Kambe's coupling scheme for a Heisenberg magnet on a graph of six sites and twelve bonds

Site i has spin sᵢ and spin vector Sᵢ (ħ = 1). Find the lowest eigenvalue E₀, and the fields h at which the magnetization jumps when −hΣᵢ Sᵢᶻ is added, for
  (a) H = −2S₁·S₂ − 2S₁·S₃ + 3S₁·S₅ + 3S₁·S₆ + 5S₂·S₃ + 3S₂·S₅ + 3S₂·S₆ + 3S₃·S₅ + 3S₃·S₆ + 3S₄·S₅ + 3S₄·S₆ − S₅·S₆, with all spins 1/2
  (b) H = 4S₁·S₂ + 4S₁·S₃ + S₁·S₅ + S₁·S₆ + 3S₂·S₃ + S₂·S₅ + S₂·S₆ + S₃·S₅ + S₃·S₆ + S₄·S₅ + S₄·S₆ + S₅·S₆, with all spins 1/2
  (c) H = −2S₁·S₂ − 2S₁·S₃ + S₁·S₅ + S₁·S₆ + 6S₂·S₃ + S₂·S₅ + S₂·S₆ + S₃·S₅ + S₃·S₆ + S₄·S₅ + S₄·S₆ + 2S₅·S₆, with spin 1/2 on sites 1, 2, 3, 5 and 6; 5/2 on site 4
  (d) H = S₁·S₂ + S₁·S₃ + S₁·S₅ + S₁·S₆ + 6S₂·S₃ + S₂·S₅ + S₂·S₆ + S₃·S₅ + S₃·S₆ + S₄·S₅ + S₄·S₆ + S₅·S₆, with all spins 1

(a) Let A = S₂ + S₃, B = S₁ + A, C = B + S₄, D = S₅ + S₆, S = C + D. Then
  H = 5S₂·S₃ − 2S₁·A − S₅·S₆ + 3C·D = (7/2)A² − B² − (3/2)C² − 2D² + (3/2)S² − 9/4.
These squares commute, a group of spin p has the square p(p + 1), and only the triangle rule ties their spins. For each spin of each group, keep the least sum of the terms within it, with the spins of its two parts that reach it:
  For A, spin 0 gives 0; 1 gives 7
  For B, spin 1/2 from (1/2, 0) gives −3/4; 3/2 from (1/2, 1) gives 7 − 15/4 = 13/4
  For C, spin 0 from (1/2, 1/2) gives −3/4; 1 from (1/2, 1/2) gives −3/4 − 3 = −15/4; 2 from (3/2, 1/2) gives 13/4 − 9 = −23/4
  For D, spin 0 gives 0; 1 gives −4
  For S, spin 0 from (1, 1) gives −15/4 − 4 = −31/4; 1 from (2, 1) gives −23/4 − 4 + 3 = −27/4; 2 from (2, 1) gives −23/4 − 4 + 9 = −3/4; 3 from (2, 1) gives −23/4 − 4 + 18 = 33/4

So E₀ = −31/4 − 9/4 = −10, at total spin 0. Minimizing each square separately would give −19, 90% too low. The slopes of the lower convex hull of the last line are the fields: the magnetization jumps to 1 at h = 1, to 2 at h = 6 and to 3 at h = 9.

(b) With the same groups,
  H = 3S₂·S₃ + 4S₁·A + S₅·S₆ + C·D = −(1/2)A² + 2B² − (1/2)C² + (1/2)S² − 9/2.
The least partial sums are
  For A, spin 0 gives 0; 1 gives −1
  For B, spin 1/2 from (1/2, 1) gives −1 + 3/2 = 1/2; 3/2 from (1/2, 1) gives −1 + 15/2 = 13/2
  For C, spin 0 from (1/2, 1/2) gives 1/2; 1 from (1/2, 1/2) gives 1/2 − 1 = −1/2; 2 from (3/2, 1/2) gives 13/2 − 3 = 7/2
  For D, spin 0 gives 0; 1 gives 0
  For S, spin 0 from (1, 1) gives −1/2; 1 from (1, 0) gives −1/2 + 1 = 1/2; 2 from (1, 1) gives −1/2 + 3 = 5/2; 3 from (2, 1) gives 7/2 + 6 = 19/2

So E₀ = −1/2 − 9/2 = −5, at total spin 0. Minimizing each square separately would give −7, 40% too low. The magnetization jumps to 1 at h = 1, to 2 at h = 2 and to 3 at h = 7.

(c) With the same groups,
  H = 6S₂·S₃ − 2S₁·A + 2S₅·S₆ + C·D = 4A² − B² − (1/2)C² + (1/2)D² + (1/2)S² − 21/4.
The least partial sums are
  For A, spin 0 gives 0; 1 gives 8
  For B, spin 1/2 from (1/2, 0) gives −3/4; 3/2 from (1/2, 1) gives 8 − 15/4 = 17/4
  For C, spin 1 from (3/2, 5/2) gives 17/4 − 1 = 13/4; 2 from (1/2, 5/2) gives −3/4 − 3 = −15/4; 3 from (1/2, 5/2) gives −3/4 − 6 = −27/4; 4 from (3/2, 5/2) gives 17/4 − 10 = −23/4
  For D, spin 0 gives 0; 1 gives 1
  For S, spin 0 from (1, 1) gives 13/4 + 1 = 17/4; 1 from (2, 1) gives −15/4 + 1 + 1 = −7/4; 2 from (3, 1) gives −27/4 + 1 + 3 = −11/4; 3 from (3, 0) gives −27/4 + 6 = −3/4; 4 from (3, 1) gives −27/4 + 1 + 10 = 17/4; 5 from (4, 1) gives −23/4 + 1 + 15 = 41/4

So E₀ = −11/4 − 21/4 = −8, at total spin 2. Minimizing each square separately would give −19, 138% too low. The magnetization jumps to 3 at h = 2, to 4 at h = 5 and to 5 at h = 6.

(d) With the same groups,
  H = 6S₂·S₃ + S₁·A + S₅·S₆ + C·D = (5/2)A² + (1/2)B² − (1/2)C² + (1/2)S² − 15.
The least partial sums are
  For A, spin 0 gives 0; 1 gives 5; 2 gives 15
  For B, spin 0 from (1, 1) gives 5; 1 from (1, 0) gives 1; 2 from (1, 1) gives 5 + 3 = 8; 3 from (1, 2) gives 15 + 6 = 21
  For C, spin 0 from (1, 1) gives 1; 1 from (1, 1) gives 1 − 1 = 0; 2 from (1, 1) gives 1 − 3 = −2; 3 from (2, 1) gives 8 − 6 = 2; 4 from (3, 1) gives 21 − 10 = 11
  For D, spin 0 gives 0; 1 gives 0; 2 gives 0
  For S, spin 0 from (2, 2) gives −2; 1 from (2, 1) gives −2 + 1 = −1; 2 from (2, 0) gives −2 + 3 = 1; 3 from (2, 1) gives −2 + 6 = 4; 4 from (2, 2) gives −2 + 10 = 8; 5 from (3, 2) gives 2 + 15 = 17; 6 from (4, 2) gives 11 + 21 = 32

So E₀ = −2 − 15 = −17, at total spin 0. Minimizing each square separately would give −25, 47% too low. The magnetization jumps to 1 at h = 1, to 2 at h = 2, to 3 at h = 3, to 4 at h = 4, to 5 at h = 9 and to 6 at h = 15.